Barta bounds for the 3pπ level of NeLi¹²⁺ at R = 1.2

An electron in ℝ³ has H = −½Δ − 10/r_A − 3/r_B in atomic units, with A and B fixed 1.2 apart. With ξ = (r_A+r_B)/1.2 and η = (r_B−r_A)/1.2, 3pπ is ρe^(iφ)f(ξ)g(η), in cylindrical ρ and φ, where f has one node and g has no node. We enclose its energy E without any integral.

Bounds are rounded outwards (lower ones down, upper ones up). Gaps come from the printed bounds.

For E = −(25/18)p², 2r_Ar_B(H−E) acts on fg as the sum of
X = −(ξ²−1)∂² − 4ξ∂ + p²(ξ²−1) − 15.6ξ and Y = −(1−η²)∂² + 4η∂ + p²(1−η²) − 8.4η.
X's second eigenvalue α and Y's lowest β grow with p and cancel at 3pπ, so α + β ≥ 0 at some p proves E ≥ −(25/18)p². Barta's inequality, applied between the nodes, keeps them within the ranges of Xf/f and Yg/g for trial functions with the right numbers of nodes. These ratios have poles unless Xf and Yg vanish at the nodes.

From below, take p = 2.3, t = (ξ−1)/(ξ+1) in [0,1), and f = (ξ+1)^(1.4) e^(−2.3ξ)h(t). Then Xf/f has the term (4.6×3.4 − 15.6)ξ ≥ 0.04, and the rest is −9.24 − 3.36t − [t(1−t)²h″ + (2 − 8.4t − 2.8t²)h′]/h. Put h = (t−0.223)exp(∫v dt) with v ≈ 0.0462, which makes Xf vanish at 0.223. That makes the rest
−0.3638 − 0.0098t + 0.0412t² − 0.0021t³,
whose turning and end values are −0.3638 at t = 0, −0.3644 at 0.12 and −0.3345 at 1. Adding the ξ term's 0.04, α ≥ −0.325.
Put g = exp(∫v dη) with v = 2.11 + 0.13η. Then Yg/g = 5.29 − 8.4η − 5.29η² − (1−η²)(4.5821 + 0.5486η + 0.0169η²) + 4η(2.11 + 0.13η)
= 0.7079 − 0.5086η − 0.2048η² + 0.5486η³ + 0.0169η⁴,
whose turning and end values are 0.4800 at η = −1, 0.8460 at −0.45, 0.4435 at 0.68 and 0.5600 at 1. So β ≥ 0.443, α + β ≥ 0.118, and E ≥ −(25/18)(2.3)² ≥ −7.348. Here and below, coefficients are shown rounded, but each step and value uses the exact ones.

From above, take p = 2.285, and f = (ξ+1)^(1.413) e^(−2.285ξ)h(t). Then Xf/f has the term (4.57×3.413 − 15.6)ξ ≤ −0.00259, and the rest is −9.2834 − 3.4096t − [t(1−t)²h″ + (2 − 8.314t − 2.826t²)h′]/h. Put h = (t−0.2249)exp(∫v dt) with v = ℓ + (t−0.2249)(−0.003), where ℓ ≈ 0.0472 has the least degree that makes Xf vanish at 0.2249. That makes the rest
−0.4863 − 0.0051t + 0.0028t² − 0.0024t³ + 0.0003t⁴ − (9×10⁻⁶)t⁵,
which runs from −0.4863 at t = 0 to −0.4907 at 1. Adding the ξ term's −0.00259, α ≤ −0.488.
Put g = exp(∫v dη) with v = 2.182 + 0.034η. Then Yg/g = 5.2212 − 8.4η − 5.2212η² − (1−η²)(4.7951 + 0.1484η + 0.0012η²) + 4η(2.182 + 0.034η)
= 0.4261 + 0.1796η − 0.2913η² + 0.1484η³ + 0.0012η⁴,
whose turning and end values are −0.1920 at η = −1, 0.4617 at 0.50, 0.4598 at 0.79 and 0.4640 at 1. So β ≤ 0.464, α + β ≤ −0.024, and E ≤ −(25/18)(2.285)² ≤ −7.251.

At p = 2.3, α's floor −0.325 becomes −3.80 with the node 0.223 at 0.213 and −1.42 with the node 0.223 at 0.233. At p = 2.3, β's floor 0.443 becomes −7.88 without the coefficient 2.11 and −0.04 without the coefficient 0.13. Without (ξ+1)^(1.4), Xf/f would fall like −6.4ξ and give no bound.

Tuning p, the nodes and the polynomials in the two exponents, of the listed degrees in t and η, gives these bounds on E. It starts from a fit to the finite-difference results below. The slack is how far the floors lie under α and β at the true p.
degrees | lower | upper | gap/(−E) | slack under α, β | time
1, 0 | −12.7 | −4.3 | 116% | 0.001, 9 | 60 ms
1, 1 | −7.49 | −7.25 | 3.3% | 0.001, 0.5 | 60 ms
2, 2 | −7.284 | −7.263 | 0.29% | 4×10⁻⁵, 0.05 | 80 ms
2, 3 | −7.2691 | −7.2653 | 0.052% | 4×10⁻⁵, 0.008 | 90 ms
3, 4 | −7.26613 | −7.26560 | 0.0073% | <10⁻⁶, 0.001 | 0.1 s
4, 6 | −7.265731 | −7.265713 | 0.00025% | <10⁻⁶, 3×10⁻⁵ | 0.2 s

Finite differences, uncertified, give E ≈ −7.26572 and α = −β ≈ −0.4622, with f vanishing at t ≈ 0.225. At degree 2, the best Yg/g touches its floor at −1.00 (weight 0.07) and 0.68 (weight 0.93), the weights being the Lagrange multipliers of the search for the highest floor. As a distribution these have ⟨η⟩ = 0.56 and ⟨η²⟩ = 0.50, against the true 0.61 and 0.44.